TM gap above band 1 of a hexagonal photonic crystal of round rods, with plane group p3m1

Light in the plane of an infinite crystal obeys −∇²E = (2πν)² εE, for the field perpendicular to the plane, where ν is 1 over the vacuum wavelength. The cell is spanned by two unit vectors 120° apart. With centres in fractional coordinates, ε = 12 in a disc of radius 0.06 centred at (1/3, 2/3); ε = 12 in discs of radius 0.13 centred at (0.3, 0.15), (0.85, 0.15) and (0.85, 0.7); and ε = 1 elsewhere. Bound max ν₁(k) and min ν₂(k) over the Brillouin zone.

Bounds, including that on |k|, are rounded outwards (lower ones down, upper ones up). So are the percentages that bound gap/midgap, which come from the printed bounds on ν.

Wave vectors are listed in the reciprocal basis, so exp(2πi G·r) is periodic for integers G = (h, j), and |G|² = (4/3)[h² + hj + j²]. The discs fill f = π×0.06²/(√3/2) ≈ 0.01306 and 3×π×0.13²/(√3/2) ≈ 0.1839 of the cell. So ε has mean 3.167 and Fourier coefficients 11 × Σ f F S, where F = 2J₁(x)/x at x = 2π|G| × radius, and S is the mean of exp(−2πi G·r) over the centres. These are the first few, with each entry calculated from unrounded values:

G | G² | x | F | S | coefficient
(1, 0) | 4/3 | 0.44, 0.94 | 0.976, 0.893 | −0.5 − 0.866i, 0.289 + 0.222i | 0.452 + 0.280i
(1, 1) | 4 | 0.75, 1.63 | 0.931, 0.702 | 1, −0.301 | −0.293
(2, 0) | 16/3 | 0.87, 1.89 | 0.908, 0.616 | −0.5 + 0.866i, −0.476 + 0.830i | −0.659 + 1.148i
(2, 1) | 28/3 | 1.15, 2.50 | 0.843, 0.399 | −0.5 − 0.866i, −0.074 + 0.407i | −0.120 + 0.224i
(3, 0) | 12 | 1.31, 2.83 | 0.801, 0.283 | 1, −0.364 + 0.402i | −0.093 + 0.230i
(2, 2) | 16 | 1.51, 3.27 | 0.741, 0.143 | 1, 0.873 | 0.359
(3, 1) | 52/3 | 1.57, 3.40 | 0.722, 0.105 | −0.5 + 0.866i, 0.214 − 0.119i | −0.006 + 0.064i

Write [g] for a function's matrix in the kept plane waves. Ritz's method, with [ε], gives upper bounds. By Cauchy–Schwarz, multiplication by a positive g is at least the operator that is [1/g]⁻¹ on those waves and 0 on the rest. Apply that to g = c − ε, with a constant c > 12. The omitted waves then decouple and see ε = c. So replacing [ε] by c − [1/g]⁻¹ gives lower bounds, so long as each omitted wave has |k + G|² ≥ cν².

For example, at k = (1/2, 0) keep the two waves with |k + G|² = 1/3, the next having 1. The better standing wave puts 0.1970 + 0.0483 of its square in the discs, so its Ritz value is ν² ≈ (1/3)/(0.2453×12 + 0.7547×1), and ν₁ ≤ 0.301. For ν = 0.232, c ≈ 18.58, and the replacement's larger eigenvalue is c − 1/(0.2453×0.15198 + 0.7547×0.056883) ≈ 6.113, at most |k|²/ν² ≈ 6.193. So ν₁ ≥ 0.232 there.

Symmetry and time reversal leave 1/12 of the zone, a triangle with corners Γ = (0, 0), M = (1/2, 0) and K = (1/3, 1/3). There |k| ≤ 0.667, so c = (least omitted |G| − 0.667)²/0.49², rounded down, serves up to ν = 0.49. Where a coarse search puts the edges:

waves | next G² | c | ν₁ at K | ν₂ at M | time
13 | 16/3 | 11.2 | ≤ 0.323, no lower bound | ≤ 0.338, no lower bound | 4 ms
43 | 52/3 | 50.9 | [0.3099, 0.3144] | [0.3226, 0.3282] | 12 ms
121 | 48 | 163 | [0.31323, 0.31416] | [0.32677, 0.32774] | 69 ms
349 | 388/3 | 477 | [0.31388, 0.31405] | [0.32744, 0.32763] | 1.0 s

With 349 waves, the symmetry points and corners have:

k | vacuum ν² | ν₁ | ν₂
Γ | 0, 4/3 (×6) | [0.000, 0.001] | [0.455, 0.456]
M | 1/3 (×2) | [0.285, 0.286] | [0.327, 0.328]
K | 4/9 (×3) | [0.313, 0.315] | [0.343, 0.344]

The quadratic form is convex in k. So on a triangle, the top Ritz value in the centre's lowest state is greatest at a corner, and bounds ν₁ from above. Five triangles give ν₁ ≤ 0.3324:

corners | its ν there
Γ, M, (1/6, 1/6) | 0.0318, 0.3151, 0.1836
(1/6, 1/6), (1/3, 1/12), (1/4, 1/4) | 0.1853, 0.2380, 0.2676
(1/4, 1/4), (1/3, 1/12), (1/3, 5/24) | 0.2658, 0.2390, 0.2866
(1/4, 1/4), (1/3, 5/24), K | 0.2703, 0.2856, 0.3304
(1/3, 1/12), M, K | 0.2498, 0.2931, 0.3324

For ν₂, take the lower-bound form, replace it by its tangent in k at the centre, and add a large penalty, of rank one, on its own lowest state there. The least eigenvalue is then at most ν₂², and concave in k, so it's least at a corner. Five triangles give ν₂ ≥ 0.3052:

corners | its ν there
Γ, (1/4, 0), (1/6, 1/6) | 0.4497, 0.4128, 0.4046
(1/6, 1/6), (1/3, 1/12), K | 0.4040, 0.3674, 0.3190
(1/4, 0), (1/3, 1/12), (1/6, 1/6) | 0.4134, 0.3681, 0.4073
(1/4, 0), M, (1/3, 1/12) | 0.4102, 0.3052, 0.3701
(1/3, 1/12), M, K | 0.3617, 0.3127, 0.3218

Now bisect the worst cell repeatedly, each half keeping its parent's bound if that is better.

triangles | max ν₁ ≤ | min ν₂ ≥ | gap/midgap ≥ | time
1 + 1 | 0.3541 | 0.2918 | not proved | 0.4 s
5 + 5 | 0.3324 | 0.3052 | not proved | 2.3 s
20 + 20 | 0.3145 | 0.3265 | 3.7% | 8.8 s
80 + 80 | 0.3141 | 0.3274 | 4.1% | 35 s

So 0.3141 < ν < 0.3274 has no TM mode. Conversely ν₁ ≥ 0.31388 at K and ν₂ ≤ 0.32763 at M, which encloses both edges and limits the ratio to 4.3%. Before rounding, the cutoff's uncertainty in those two levels makes up nearly all of the enclosures' combined width. Those two Ritz states hold 87% and 80% of their electric energy where ε = 12.

TE modes fill this gap: band 1 runs from 0 at Γ to above 0.489 at K.

With 151 waves and other sizes:

radius | max ν₁ | min ν₂
0.045, 0.115 | [0.339, 0.341] | [0.353, 0.356]
0.055, 0.125 | [0.321, 0.323] | [0.335, 0.337]
0.065, 0.135 | [0.305, 0.307] | [0.318, 0.320]
0.075, 0.145 | [0.291, 0.292] | [0.302, 0.304]